Weighted clusters for the spin-1 bilinear-biquadratic model on the body-centred tetragonal lattice, J = (−1, −0.5), b = 4

Spins 1 sit on the infinite body-centred tetragonal lattice (square layers, each over the squares' centres of the last). Its 3D cell has one site (A), and A(0,0,1) is A shifted by (0,0,1) cells. Each cell's six bonds form two symmetry classes:
class 1, J₁ = −1: A–A(0,0,1), A–A(1,−1,0) (in a layer, making sheets)
class 2, J₂ = −0.5: A–A(1,0,0), A–A(0,1,0), A–A(1,0,1), A–A(0,1,1) (between layers, making a connected net)
H = Σ J [Sᵢ·Sⱼ + b (Sᵢ·Sⱼ)²] counts each bond once, with b = 4 and ħ = 1. Bound the ground-state energy per site, e.

Bounds are rounded outwards (lower ones down, upper ones up), and a tiny safety margin can shift even round values. Gaps and percentages come from the printed numbers.

Let c₁, c₂ be the means of ⟨S·S⟩ over each class and q₁, q₂ those of ⟨(S·S)²⟩ over each class. Then e = −2c₁ − 2c₂ − 8q₁ − 8q₂. One bond has S·S = −2, −1, 1 at total spin 0, 1, 2, with levels −14, −3, −5 in class 1; −7, −1.5, −2.5 in class 2. Term by term, e ≥ −2 × 14 − 4 × 7 = −56.0000.

Any state bounds e from above. These repeat a unit along the given cell vectors, perhaps with commuting or disjoint gates on top, so that interval arithmetic can evaluate them on the infinite lattice.
optimized unit | repeated by | e ≤
one unentangled spin | (1,0,0) (0,1,0) (0,0,1) | −32 + 10⁻⁶
one 10-site cluster | (2,−1,−1) (1,0,2) (0,2,0) | −32.4539
one 10-site cluster joined by two 3-site and two 2-site gates | (2,−1,−1) (1,0,2) (0,2,0) | −32.6666

For Anderson's cluster bound, spread one cell's total couplings, −2 for c₁, −2 for c₂, −8 for q₁ and −8 for q₂, over the matching terms in a cluster, to make an operator W. Averaged over its symmetry copies, ⟨W⟩ = e in the ground state, so e ≥ λ for its lowest eigenvalue λ. The weights can be tuned, and other terms added with weights that cancel over equivalent places, since neither changes that average. These are six of 42 clusters tried with tuned weights, each the best trade-off of bound and simplicity in its size range, except III, picked as a weaker contrast:
I, a class-2 bond with two of its 18 neighbours: A, A(1,0,0), A(0,0,−1), A(1,−1,0)
II, a triangle with two of its 22 neighbours: A, A(1,0,0), A(0,1,0), A(0,0,−1), A(0,0,1)
III, a class-1 square with two of its 26 neighbours: A, A(0,0,1), A(1,−1,1), A(1,−1,0), A(0,−1,0), A(1,0,1)
IV, a triangle with four of its 22 neighbours: A, A(1,0,0), A(0,1,0), A(0,0,−1), A(0,0,1), A(1,0,1), A(0,1,1)
V, A with seven of its twelve neighbours: A, A(0,0,−1), A(1,−1,0), A(−1,1,0), A(1,0,0), A(0,1,0), A(−1,0,−1), A(0,−1,−1)
VI, A with eight of its twelve neighbours: A, A(0,0,−1), A(1,−1,0), A(−1,1,0), A(1,0,0), A(0,1,0), A(−1,0,−1), A(0,−1,−1), A(0,0,1)

The table has certified lower bounds on e, with the number of free weights in brackets. The gap is from a row's best bound to the best trial state's energy, relative to 11.3333, that state's depth below the infinite-temperature energy −64/3.
cluster | sites | bonds by class | equal weights | tuned weights | added pair terms | added four-site terms | gap | seconds
I | 4 | 2+3 | −41.0001 | −40.0001 (2) | none free | none free | 65% | <0.1
II | 5 | 3+4 | −38.2638 | −37.3228 (6) | none free | none free | 41% | 0.1
III | 6 | 4+8 | −37.5087 | none free | none free | none free | 43% | 0.1
IV | 7 | 6+8 | −36.4198 | −36.0710 (6) | none free | −36.0709 (8) | 30% | 0.5
V | 8 | 5+12 | −37.1008 | −35.4706 (8) | none free | −35.4706 (14) | 25% | 2
VI | 9 | 6+12 | −36.1094 | −34.8611 (10) | −34.8543 (16) | not run | 19% | 4
On VI, tuned weights close 36% of the gap from −36.1094 and added pair terms 0.20%. The 5 sites of II beat the 6 of III by 0.1859.

Number the sites of VI from 1 to 9. Each row's terms share its weight evenly.
for | terms | equal weight | mean in a ground state of that W | tuned weight
c₁ | 1–2 | −1/3 | −0.391 | −1.22
c₁ | 1–3, 1–4 | −2/3 | −0.434 | −1.92
c₁ | 1–9 | −1/3 | −0.504 | −0.74
c₁ | 5–6, 7–8 | −2/3 | −0.982 | 1.88
c₂ | 1–5, 1–6, 1–7, 1–8 | −2/3 | −0.087 | −5.46
c₂ | 2–5, 2–6, 2–7, 2–8 | −2/3 | −0.281 | 2.15
c₂ | 3–5, 3–8, 4–6, 4–7 | −2/3 | −0.459 | 1.31
q₁ | 1–2 | −4/3 | 2.336 | −2.71
q₁ | 1–3, 1–4 | −8/3 | 2.378 | −4.87
q₁ | 1–9 | −4/3 | 2.387 | −2.22
q₁ | 5–6, 7–8 | −8/3 | 2.951 | 1.8
q₂ | 1–5, 1–6, 1–7, 1–8 | −8/3 | 1.982 | −11.23
q₂ | 2–5, 2–6, 2–7, 2–8 | −8/3 | 2.203 | 1.98
q₂ | 3–5, 3–8, 4–6, 4–7 | −8/3 | 2.339 | 1.25
Equal weights let q₁ be 2.336 on 1–2 but 2.951 on the equivalent 5–6. Tuning gives these two terms the weights −2.7 and 0.90, and both means become 2.247 in a mixture of the tuned W's lowest states. For total Sᶻ = 0, 1, 2, 3, 4, W's lowest levels are −34.8610, −34.8610, −34.5587, −34.1111, −33.3503, and no other sector goes below the least of them. With these rounded weights, interval Cholesky factorization proves W ≥ −34.8611, so e ≥ −34.8611.

The best lower bound is the table's entry for VI with added pair terms, whose certificate isn't printed. So −34.8543 ≤ e ≤ −32.6666, which is 0.6666 to 2.8543 below the unentangled state's −32.
uncertified mean | optimum of cluster VI | best trial state | difference × coefficient in e
c₁ | −0.2686 | −0.1805 | −0.1762
c₂ | −0.2377 | −0.0307 | −0.4140
q₁ | 2.2546 | 2.1459 | 0.8696
q₂ | 2.2288 | 1.9902 | 1.9088
The last column adds up to 2.1882, which differs from cluster VI's gap of 2.1877 owing to rounding.

Retuning cluster V, without added terms, at other values of b gives these bounds, beside its uncertified means:
b | e ≥ | c₁ | c₂ | q₁ | q₂
1 | −8.0001 | 0.21 | 0.21 | 1.79 | 1.79
2 | −17.1526 | −0.32 | −0.26 | 2.32 | 2.26
3 | −26.3109 | −0.33 | −0.25 | 2.33 | 2.25
5 | −44.6308 | −0.34 | −0.24 | 2.34 | 2.24
6 | −53.7912 | −0.34 | −0.24 | 2.34 | 2.24
8 | −72.1130 | −0.35 | −0.24 | 2.35 | 2.23
Used as a trial state at another b, the original ground state has energy e + (−2q₁ − 2q₂)(b − 4), which can't be below that row's bound. Since e ≤ −32.6666, b = 8 gives 2q₁ + 2q₂ ≤ (−72.1130 + 32.6666)/(−4) ≤ 9.862 and b = 1 gives 2q₁ + 2q₂ ≥ (−8.0001 + 32.6666)/3 ≥ 8.222.